Bound states of a network with five attractive vertices and one lead

The wires are AB, AD, BC, BE, CE, CF, DF of length 1. A half-infinite lead starts at B. A continuous ψ has the energy ∫ψ′² + Σαψ(vertex)², with α = −3 at C, E and F; α = −2 at A and B; α = 2 at D. Count the levels λ = −κ² below the continuum, and bound them.

Bounds on λ and κ are rounded outwards (lower ones down, upper ones up), and for the supersolution κ coth κℓ is rounded down and κ/sinh κℓ up. Percentages and factors come from the printed bounds, and are rounded up.

For given vertex values, named after the vertices, the least energy is approached with ψ linear on the wires and nearly constant on the leads:

B² + 4D² − E² − F² − 2AB − 2AD − 2BC − 2BE − 2CE − 2CF − 2DF
= 4(D − A/4 − F/4)² − (1/4)(A + 4B + F)² − (E + B + C)² + 6(B + F/6)² + (C − F)² − (13/6)F².

With three negative squares, there are exactly three negative levels.

Cutting every wire at its midpoint lowers all levels, and forcing ψ = 0 at a vertex's neighbours raises the lowest. Either way, each attractive vertex is left at the centre of a star, whose κ solves one equation.

vertex | cut star | pinned star
A | κ[2 tanh(κ/2)] = 2, κ ≤ 1.544 | unbound: Σ1/ℓ = 2 ≥ 2
B | κ[1 + 3 tanh(κ/2)] = 2, κ ≤ 0.889 | unbound: Σ1/ℓ = 3 ≥ 2
C | κ[3 tanh(κ/2)] = 3, κ ≤ 1.544 | unbound: Σ1/ℓ = 3 ≥ 3
E, F | κ[2 tanh(κ/2)] = 3, κ ≤ 1.981 | κ[2 coth(κ)] = 3, κ ≥ 1.28

So −3.93 ≤ λ₁ ≤ −1.63.

For given vertex values, the least energy plus κ²∫ψ² is a quadratic form. Its matrix Q has the diagonal α + κ×(leads) + Σκ coth κℓ and the off-diagonals −κ/sinh κℓ. At κ = 1.65, (κ coth κℓ, κ/sinh κℓ) is (1.776, 0.659) for ℓ = 1. Rounded down and applied to (9, 13, 33, 7, 55, 48), Q gives

A: 1.552×9 − 0.659×(13 + 7) = 0.788
B: 4.978×13 − 0.659×(9 + 33 + 55) = 0.791
C: 2.328×33 − 0.659×(13 + 55 + 48) = 0.38
D: 5.552×7 − 0.659×(9 + 48) = 1.301
E: 0.552×55 − 0.659×(13 + 33) = 0.046
F: 0.552×48 − 0.659×(33 + 7) = 0.136

Such a positive vector with no negative row (a supersolution) makes Q positive semidefinite, so λ₁ ≥ −2.7225. In general Q has one negative pivot for each level below −κ². Take the pivots from A to F.

At κ = 1.646 they are 1.55, 4.68, 2.23, 5.25, 0.199, 0.00055, and at 1.645 the negative one is F's −0.0061, so −2.7094 ≤ λ₁ ≤ −2.7060.
At κ = 1.372 they are 1.12, 3.56, 1.53, 4.55, −0.570, 0.0026, and at 1.371 the negative ones are E's −0.57 and F's −6.8×10⁻⁵, so −1.8824 ≤ λ₂ ≤ −1.8796.
At κ = 0.787 they are 0.397, 0.324, −1.93, 6.38, −0.164, 0.074, and at 0.786 the negative ones are C's −2.0, E's −0.18 and F's −0.045, so −0.6194 ≤ λ₃ ≤ −0.6177.

Against those upper bounds, κ² of the deepest cut stars overstates the binding energies by at most 46%, a factor of 2.1 and a factor of 3.9, and the supersolution, with κ set just above the numerical ground state's, overstates the first by at most 0.61%.

With R the inverse of the zero-energy form's matrix, changing one α by −1/Rᵥᵥ makes that form singular, and a level passes through zero.

vertex | α | Rᵥᵥ | the count becomes
A | −2 | −18/13 | 2 for α ≥ −23/18 ≈ −1.28
B | −2 | 2/13 | 4 for α < −17/2
C | −3 | 7/13 | 4 for α < −34/7 ≈ −4.86
D | 2 | 2/13 | 4 for α < −9/2
E | −3 | −2/13 | 2 for α ≥ 7/2
F | −3 | −6/13 | 2 for α ≥ −5/6 ≈ −0.833